Quantum Max Cut on a triangle-free graph with 13 vertices and 21 edges

On 13 qubits, hᵢⱼ = (1 − SWAPᵢⱼ)/2 projects on a singlet. Bound the top eigenvalue λ of Σ hᵢⱼ over the 21 edges 1–2, 1–9, 1–12, 2–3, 2–7, 3–4, 3–6, 4–5, 4–7, 5–6, 5–8, 6–7, 7–8, 7–11, 7–13, 8–9, 9–10, 10–11, 10–13, 11–12, 12–13.

Bounds are rounded outwards (lower ones down, upper ones up). Percentages come from the printed bounds, and the share of λ that the matching achieves is rounded down.

Any state's score bounds λ from below. A maximum cut, {1,2,4,6,8,11,13} | {3,5,7,9,10,12}, misses 1–2, 9–10, and scores 19/2 as a product state. Singlets on the matching 1–9, 3–6, 4–7, 5–8, 10–13, 11–12 leave 1/4 on the other edges, and score 6 + 15/4 = 9.75.

From above, a star of d edges has Σh ≤ (d+1)/2, so the positive parts of 2⟨h⟩ − 1 form a fractional matching. Its dual, yᵢ + yⱼ ≥ 1 with y = 1/2 on every vertex, gives λ ≤ (21 + 6.5)/2 = 13.75.

Squares of Hermitian operators are nonnegative, and expand by h² = h and {hᵢⱼ, hᵢₖ} = (hᵢⱼ + hᵢₖ − hⱼₖ)/2. Images are under the 8 symmetries generated by (11 13), (4 6) and (1 9)(2 8)(3 5)(10 12).
  (9 − 6h₁,₂ − 4(h₁,₉ + h₁,₁₂))² = 81 − 48h₁,₂ − 36(h₁,₉ + h₁,₁₂) − 12(h₂,₉ + h₂,₁₂) − 8h₉,₁₂, weight 4, 2 images
  (5 − 3h₁,₂ − 2(h₂,₃ + h₂,₇))² = 25 − 15h₁,₂ − 11(h₂,₃ + h₂,₇) − 3(h₁,₃ + h₁,₇) − 2h₃,₇, weight 6, 2 images
  (2 − (h₂,₃ + h₃,₄ + h₃,₆))² = 4 − 2(h₂,₃ + h₃,₄ + h₃,₆) − 0.5(h₂,₄ + h₂,₆ + h₄,₆), weight 112, 2 images
  (2 − (h₃,₄ + h₄,₅ + h₄,₇))² = 4 − 2(h₃,₄ + h₄,₅ + h₄,₇) − 0.5(h₃,₅ + h₃,₇ + h₅,₇), weight 33, 2 images
  (7 − 2(h₂,₇ + h₄,₇ + h₆,₇ + h₇,₈ + h₇,₁₁ + h₇,₁₃))² ≤ 49 − 14(h₂,₇ + h₄,₇ + h₆,₇ + h₇,₈ + h₇,₁₁ + h₇,₁₃) (non-edges dropped), weight 16
  (2 − (h₇,₁₁ + h₁₀,₁₁ + h₁₁,₁₂))² = 4 − 2(h₇,₁₁ + h₁₀,₁₁ + h₁₁,₁₂) − 0.5(h₇,₁₀ + h₇,₁₂ + h₁₀,₁₂), weight 33, 2 images
  (9 − 3h₁,₁₂ − 5(h₁₁,₁₂ + h₁₂,₁₃))² = 81 − 30h₁,₁₂ − 45(h₁₁,₁₂ + h₁₂,₁₃) − 7.5(h₁,₁₁ + h₁,₁₃) − 12.5h₁₁,₁₃, weight 5, 2 images
The weighted sum is ≥ 0, with constant 2×4×81 + 2×6×25 + 2×112×4 + 2×33×4 + 16×49 + 2×33×4 + 2×5×81 = 3966. Dropping non-edges, each coefficient of −h should reach 290:
  1–2, 8–9: 4×48 + 6×15 = 282, short by 8 each
  1–9: 2×4×36 = 288, short by 2
  1–12, 9–10: 4×36 + 5×30 = 294
  2–3, 5–8: 6×11 + 112×2 = 290
  2–7, 7–8: 6×11 + 16×14 = 290
  3–4, 3–6, 4–5, 5–6: 112×2 + 33×2 = 290
  4–7, 6–7: 33×2 + 16×14 = 290
  7–11, 7–13: 16×14 + 33×2 = 290
  10–11, 10–13, 11–12, 12–13: 33×2 + 5×45 = 291
Since h ≤ 1, λ ≤ (3966 + 18)/290 < 13.7380.

Diagonalization certifies 12.3799 ≤ λ ≤ 12.3800. Measured from the lower end, the stars are 11% off and these squares 11%. At level k of a hierarchy, a semidefinite program finds the best sum of squares of degree-k polynomials in Paulis or swaps:
  Pauli level 1 (33 moments): λ ≤ 18.7677, 52% off
  swap level 1 (645 moments, 0.3 s): λ ≤ 12.8065, 3.4% off
  Pauli level 2 (645 moments, 0.7 s): λ ≤ 12.5641, 1.5% off
  swap level 1 plus products of two edges (2349 moments, 9 s): λ ≤ 12.3914, 0.093% off

Uncertified ⟨h⟩ at swap level 1 (in brackets, the top eigenstate), for one edge of each symmetry class: 0.70 (0.40) on 1–2, 0.60 (0.89) on 1–9, 0.51 (0.37) on 1–12, 0.61 (0.67) on 2–3, 0.51 (0.57) on 2–7, 0.67 (0.64) on 3–4, 0.59 (0.58) on 4–7, 0.49 (0.49) on 7–11, 0.68 (0.69) on 10–11. The relaxation puts 24.194 on the 78 pairs within {1…13}, where a total spin ≥ 1/2 allows (13 − 1)(13 + 3)/8 = 24. That constraint alone gives 12.7777, closing 7% of the gap.

Total spin 13/2 scores 0. For each lower total spin S, the top eigenvalue, and its bound from swap level 1 with ⟨hS²⟩ = S(S+1)⟨h⟩ imposed:
  S = 11/2, irrep [12,1], dimension 13 − 1 = 12: 3.818; bound 3.818
  S = 9/2, irrep [11,2], dimension 78 − 13 = 65: 6.257; bound 6.572
  S = 7/2, irrep [10,3], dimension 286 − 78 = 208: 8.478; bound 9.003
  S = 5/2, irrep [9,4], dimension 715 − 286 = 429: 10.262; bound 10.863
  S = 3/2, irrep [8,5], dimension 1287 − 715 = 572: 11.668; bound 12.122
  S = 1/2, irrep [7,6], dimension 1716 − 1287 = 429: 12.380; bound 12.763
Only S = 1/2 has a bound reaching λ.

By the printed squares alone, the matching achieves 9.75/13.7380 ≥ 70.9% of λ. With an integral matching the star formula would read (21 + 6)/2 = 13.5, which the squares miss but diagonalization confirms.